Ground-state bootstrap of an anharmonic well in a magnetic field

A spinless particle of unit mass and charge moves in ℝ², with ħ = 1, in a uniform field B = 2 across the plane. H = ½(p − A)² + V, with A = ½B(−y, x) and
  V = (x² + y²) − (x² + y²)² − 0.5x²y² + 0.5(x² + y²)³ − (x³ − 3xy²).
Bound the ground energy E₀ on both sides.

Bounds, including those on V and trial energies, are rounded outwards (lower ones down, upper ones up). Widths, growth factors and percentages come from the printed numbers, and keep two significant digits.

Expanded,
  H = 0.5p_x² + 0.5p_y² − xp_y + yp_x + 0.5x⁶ + 1.5x⁴y² + 1.5x²y⁴ + 0.5y⁶ − x⁴ − 2.5x²y² − y⁴ − x³ + 3xy² + 1.5x² + 1.5y².
Means are averaged over the symmetry y → −y with complex conjugation. The equations of motion are
  i[H, x] = p_x + y
  i[H, y] = p_y − x
  i[H, p_x] = p_y − 3x⁵ − 6x³y² − 3xy⁴ + 4x³ + 5xy² + 3x² − 3y² − 3x
  i[H, p_y] = −p_x − 3x⁴y − 6x²y³ − 3y⁵ + 5x²y + 4y³ − 6xy − 3y
and stationarity gives
  O = y: ⟨p_y⟩ − ⟨x⟩ = 0
  O = p_x: ⟨p_y⟩ − 3⟨x⁵⟩ − 6⟨x³y²⟩ − 3⟨xy⁴⟩ + 4⟨x³⟩ + 5⟨xy²⟩ + 3⟨x²⟩ − 3⟨y²⟩ − 3⟨x⟩ = 0
  O = xy: ⟨xp_y⟩ + ⟨yp_x⟩ − ⟨x²⟩ + ⟨y²⟩ = 0
  O = xp_x: ⟨p_x²⟩ + ⟨xp_y⟩ + ⟨yp_x⟩ − 3⟨x⁶⟩ − 6⟨x⁴y²⟩ − 3⟨x²y⁴⟩ + 4⟨x⁴⟩ + 5⟨x²y²⟩ + 3⟨x³⟩ − 3⟨xy²⟩ − 3⟨x²⟩ = 0
  O = yp_y: ⟨p_y²⟩ − ⟨xp_y⟩ − ⟨yp_x⟩ − 3⟨x⁴y²⟩ − 6⟨x²y⁴⟩ − 3⟨y⁶⟩ + 5⟨x²y²⟩ + 4⟨y⁴⟩ − 6⟨xy²⟩ − 3⟨y²⟩ = 0
No operator lowers the ground energy, so ⟨O†[H, O]⟩ ≥ 0:
  O = x − iy: −⟨xp_y⟩ + ⟨yp_x⟩ + ⟨x²⟩ + ⟨y²⟩ + 1 ≥ 0
  O = p_x + ip_y: −⟨p_x²⟩ − ⟨p_y²⟩ + 3⟨x⁵p_y⟩ − 3⟨x⁴yp_x⟩ + 6⟨x³y²p_y⟩ − 6⟨x²y³p_x⟩ + 3⟨xy⁴p_y⟩ − 3⟨y⁵p_x⟩ − 4⟨x³p_y⟩ + 5⟨x²yp_x⟩ − 5⟨xy²p_y⟩ + 4⟨y³p_x⟩ − 3⟨x²p_y⟩ − 6⟨xyp_x⟩ + 3⟨y²p_y⟩ + 3⟨xp_y⟩ − 3⟨yp_x⟩ + 9⟨x⁴⟩ + 18⟨x²y²⟩ + 9⟨y⁴⟩ − 8.5⟨x²⟩ − 8.5⟨y²⟩ + 3 ≥ 0
  O = p_x − ip_y: ⟨p_x²⟩ + ⟨p_y²⟩ − 3⟨x⁵p_y⟩ + 3⟨x⁴yp_x⟩ − 6⟨x³y²p_y⟩ + 6⟨x²y³p_x⟩ − 3⟨xy⁴p_y⟩ + 3⟨y⁵p_x⟩ + 4⟨x³p_y⟩ − 5⟨x²yp_x⟩ + 5⟨xy²p_y⟩ − 4⟨y³p_x⟩ + 3⟨x²p_y⟩ + 6⟨xyp_x⟩ − 3⟨y²p_y⟩ − 3⟨xp_y⟩ + 3⟨yp_x⟩ + 9⟨x⁴⟩ + 18⟨x²y²⟩ + 9⟨y⁴⟩ − 8.5⟨x²⟩ − 8.5⟨y²⟩ + 3 ≥ 0
  O = p_x − ix: −⟨p_x²⟩ + ⟨xp_y⟩ − ⟨yp_x⟩ − 3⟨x⁶⟩ − 6⟨x⁴y²⟩ − 3⟨x²y⁴⟩ + 11.5⟨x⁴⟩ + 14⟨x²y²⟩ + 1.5⟨y⁴⟩ + 3⟨x³⟩ − 3⟨xy²⟩ − 9⟨x²⟩ − 2.5⟨y²⟩ − 3⟨x⟩ + 2 ≥ 0
  O = p_y − iy: −⟨p_y²⟩ + ⟨xp_y⟩ − ⟨yp_x⟩ − 3⟨x⁴y²⟩ − 6⟨x²y⁴⟩ − 3⟨y⁶⟩ + 1.5⟨x⁴⟩ + 14⟨x²y²⟩ + 11.5⟨y⁴⟩ − 6⟨xy²⟩ − 2.5⟨x²⟩ − 9⟨y²⟩ + 3⟨x⟩ + 2 ≥ 0
Products of x and p are Weyl-ordered.

The lowest Landau level and V ≥ −1.256, which a sum of squares proves, give E₀ ≥ −0.256.

By themselves, squares O†O with O above weight 3 add nothing, since their leading terms can't cancel. They count in the rows that impose both ⟨O†O⟩ ≥ 0 and ⟨O†[H, O]⟩ ≥ 0. The weights are 1 for x and y and 3 for each momentum. The table has the least and greatest ⟨H⟩ that the constraints allow, for all O up to a weight, from exactly checked semidefinite duals. The width between them is relative to E₀ − min V ≈ 2.69.

constraints | free moments | lower | upper | width | seconds
squares only | 27 | 0.99 | none | — | 0.02
both, weight 3 | 27 | 0.99 | 2.15 | 0.43 | 0.07
both, weight 4 | 48 | 1.345 | 1.70 | 0.13 | 0.2
both, weight 5 | 76 | 1.4283 | 1.60 | 0.064 | 1
both, weight 6 | 106 | 1.43655 | 1.449 | 0.0046 | 5
both, weight 7 | 148 | 1.4369109 | 1.436979 | 2.5×10⁻⁵ | 19
both, weight 8 | 202 | 1.43691460 | 1.43691525 | 2.4×10⁻⁷ | 48

A trial state with 46 oscillator states a mode gives E₀ ≤ 1.43691468. With constraints left out at weight 6, each bound's distance from the opposite end of the best interval, [1.43691460, 1.43691468], grows by the factor in brackets:

restriction | lower | upper
momenta appear in no product | 1.369 (×190) | 2.04 (×50)
no product of two momenta | 1.4358 (×3.1) | 1.504 (×5.6)
no O above weight 3 mixes variables | 1.398 (×110) | 1.73 (×24)
⟨O†[H, O]⟩ ≥ 0 only to weight 5, stationarity kept | 1.4356 (×3.6) | 1.488 (×4.2)
⟨O†O⟩ only to weight 5 | 1.4329 (×11) | 1.54 (×8.5)

With ⟨H⟩ at most the trial state's energy, the constraints bound other means, beside uncertified values.

mean of | certified at weight 6 | an optimum with squares only
L = xp_y − yp_x | [0.0889, 0.0925] | 0.52
x² + y² | [0.6747, 0.6784] | 1.05
x | [−0.0319, −0.0250] | −0.058
x² − y² | [−0.0179, −0.0127] | −0.032
(x² + y²)² | [0.8349, 0.8421] | 1.82

The trial states (x + iy)ᵐ exp(−(x² + y²)/4v) have energies
  m = 0: 0.25/v + 3v − 8.5v² + 24v³ ≤ 1.589 at v = 0.27
  m = 1: 0.5/v − 1 + 6v − 25.5v² + 96v³ ≤ 2.373 at v = 0.23
At B = 0, weight 6 and a trial state put the ground energy in [1.12439, 1.12492], so the diamagnetic shift is in [0.311994, 0.312525]. Keeping the zero-field state adds B²⟨x² + y²⟩/8 ≈ 0.3736, which is 20% above the shift's upper bound. In other fields, at weight 6:

B | E₀ | ⟨xp_y − yp_x⟩
1 | [1.206, 1.219] | [0.040, 0.051]
3 | [1.777, 1.797] | [0.148, 0.214]
4 | [2.186, 2.223] | [0.23, 0.48]